Ising model on the strained kagome lattice, with J₁, J₂, W and h

The infinite strained kagome lattice has sites (1,−1), (1,1) of type A and (2,0) of type B, repeated with periods (4,0) and (2,2), with metric R² = x² + 4y². Each site has a spin σ = ±1, and H = Σ J σᵢσⱼ + Σ W σᵢσⱼσₖ − Σ h σᵢ, counting each pair once, with couplings labelled by symmetry class. W acts on every image of the triangle (2,0), (−1,1), (1,1) (4/3 per site).

class | R² | example | pairs per site
1 | 4 | (−1,1) to (1,1), A–A | 2/3
2 | 5 | (1,1) to (2,0), A–B | 4/3

Bound the ground-state energy per site, E₀, for (J₁, J₂, W, h) = (3, 1, −1, 4), (4, −1, 1, 1) and (−4, −3, 1, 1).

With spatial averages M = ⟨σ⟩, C = ⟨σᵢσⱼ⟩ and T = ⟨σᵢσⱼσₖ⟩, the energy per site is E = (2/3)J₁C₁ + (4/3)J₂C₂ + (4/3)WT − (2/3)hM_A − (1/3)hM_B. An inequality that holds in every state of a small cluster can be averaged over all the cluster's symmetry images. That makes it a linear constraint on these moments in any configuration, periodic or not. Below, a, b, c, … are the values on a cluster's sites, in order, and brackets give the classes of their pairs. Each step adds a constraint that the last optimum violates, and minimizes E again. The steps were picked from a wider search, with the final certificate known.

For (3, 1, −1, 4), E = −(8/3)M_A − (4/3)M_B + 2C₁ + (4/3)C₂ − (4/3)T. Term by term, E ≥ −26/3 at the moments (M_A, M_B, C₁, C₂, T) = (1, 1, −1, −1, 1).
On the pair a (−1,1), b (1,1) [types AA; in class 1], L₁ = ⟨(1−a)(1−b)⟩ = 1 − 2M_A + C₁ ≥ 0. It was −2 at the last optimum; now linear programming gives E ≥ −6 at (0, 1, −1, −1, 1).
On (2,0), (1,1) [types BA; in class 2], L₂ = ⟨(1−a)(1−b)⟩ = 1 − M_A − M_B + C₂ ≥ 0. It was −1; now E ≥ −14/3 at (0, 1, −1, 0, 1).
On the triangle a (2,0), b (−1,1), c (1,1) [types BAA; bc in class 1; abc in T], ⟨(1−a)(1−b)(1−c) + (1−a)(1+b)(1+c)⟩ = 2 − 2M_B + 2C₁ − 2T, so L₃ = 1 − M_B + C₁ − T ≥ 0. It was −2; now E ≥ −34/9 at (1/3, −1/3, −1/3, −1, 1).
On (−1,1), (1,1), (0,2) [types AAB; ab in class 1; ac, bc in 2], ⟨(a+b+c)²⟩ = 3 + 2C₁ + 4C₂ ≥ 1, as the sum is odd, so L₄ = 1 + C₁ + 2C₂ ≥ 0. It was −4/3; now E ≥ −10/3 at (1/2, 0, 0, −1/2, 1).
On (2,0), (−1,1), (1,1) [types BAA; ac in class 2; abc in T], ⟨(1−a)(1−b)(1−c) + (1+a)(1−b)(1+c)⟩ = 2 − 2M_A + 2C₂ − 2T, so L₅ = 1 − M_A + C₂ − T ≥ 0. It was −1; now E ≥ −26/9 at (1/3, 1/3, −1/3, −1/3, 1/3).
The certificate is E + 26/9 = (8/9)L₁ + (4/9)L₂ + (8/9)L₃ + (2/9)L₄ + (4/9)L₅, in which no term is negative. From above, a search of periodic cells suggests σ = −1 only where x ≡ 0 mod 3 (9-site cell). Per cell 4 of 6 and 8 of 12 pairs are antiparallel, which matches the optimum, so E₀ = −26/9.
Relative to the ordering energy (a uniformly random configuration’s energy minus this one’s), 26/9, the gap went 200%, 108%, 62%, 31%, 15%, 0, and dropping one constraint reopens it to 62% (L₁), 15% (L₂), 62% (L₃), 15% (L₄) or 15% (L₅). For general couplings the multipliers are (4J₁ − 4J₂ + 4W + 3h)/18 on L₁, (2J₂ + 4W + 3h − 2J₁)/9 on L₂, (2J₁ − 2J₂ − 4W)/9 on L₃, (4J₁ + 8J₂ + 4W − 3h)/18 on L₄ and (2J₂ − 2J₁ − 8W)/9 on L₅. Varying h alone, the proof holds for 8/3 ≤ h ≤ 16/3. Below 8/3 the structure is beaten by σ = +1 only where x − y ≡ 0 mod 4 (3-site cell), with moments (0, −1, −1, 0, 1). Above 16/3 it is beaten by σ = +1 everywhere, with moments (1, 1, 1, 1, 1).

For (4, −1, 1, 1), E = −(2/3)M_A − (1/3)M_B + (8/3)C₁ − (4/3)C₂ + (4/3)T. With L₁ to L₅, E ≥ −17/3 at (0, 1, −1, 1, −1).
On the sites of L₂, L₆ = ⟨(1−a)(1+b)⟩ = 1 + M_A − M_B − C₂ ≥ 0. It was −1; now E ≥ −16/3 at (0, 0, −1, 1, −1).
On the sites of L₄, (a+b−c)² ≥ 1 gives L₇ = 1 + C₁ − 2C₂ ≥ 0. It was −2; now E ≥ −13/3 at (0, 1, −1, 0, −1).
The certificate is E + 13/3 = (1/3)L₁ + (2/3)L₇ + (1/3)(1 − M_B) + (5/3)(1 + C₁) + (4/3)(1 + T). Take σ = −1 only where x − y ≡ 0 mod 4 (3-site cell). Per cell 2 of 2 and 2 of 4 pairs are antiparallel, which matches the optimum, so E₀ = −13/3.
Relative to the ordering energy, 13/3, the gap went 31%, 23%, 0, and dropping one constraint reopens it to 7.7% (L₁) or 23% (L₇). As C₂ = −(1/2)L₇ + (1/2)(1 + C₁), any configuration within ε of E₀ has −(3/4)ε ≤ C₂ ≤ (3/10)ε.

For (−4, −3, 1, 1), E = −(2/3)M_A − (1/3)M_B − (8/3)C₁ − 4C₂ + (4/3)T. With L₁ to L₇, E ≥ −9 at (1, 1, 1, 1, −1).
On the sites of L₃, ⟨(1−a)(1−b)(1+c) + (1−a)(1+b)(1−c)⟩ = 2 − 2M_B − 2C₁ + 2T, so L₈ = 1 − M_B − C₁ + T ≥ 0. It was −2; now E ≥ −25/3 at (1, −1, 1, 1, −1).
On the sites of L₂, L₉ = ⟨(1+a)(1−b)⟩ = 1 − M_A + M_B − C₂ ≥ 0. It was −2; now E ≥ −7 at (−1, −1, 1, 1, −1).
The certificate is E + 7 = L₈ + (2/3)L₉ + (5/3)(1 − C₁) + (10/3)(1 − C₂) + (1/3)(1 + T). Take σ = −1 everywhere. Per cell 0 of 2 and 0 of 4 pairs are antiparallel, which matches the optimum, so E₀ = −7.
Relative to the ordering energy, 7, the gap went 29%, 19%, 0, and dropping one constraint reopens it to 29% (L₈) or 19% (L₉). As M_B = −1 − L₈ + (1 − C₁) + (1 + T), and M_B ≥ −1 always, any configuration within ε of E₀ has −1 ≤ M_B ≤ −1 + 3ε.

The searches whose results were kept took 0.4 s.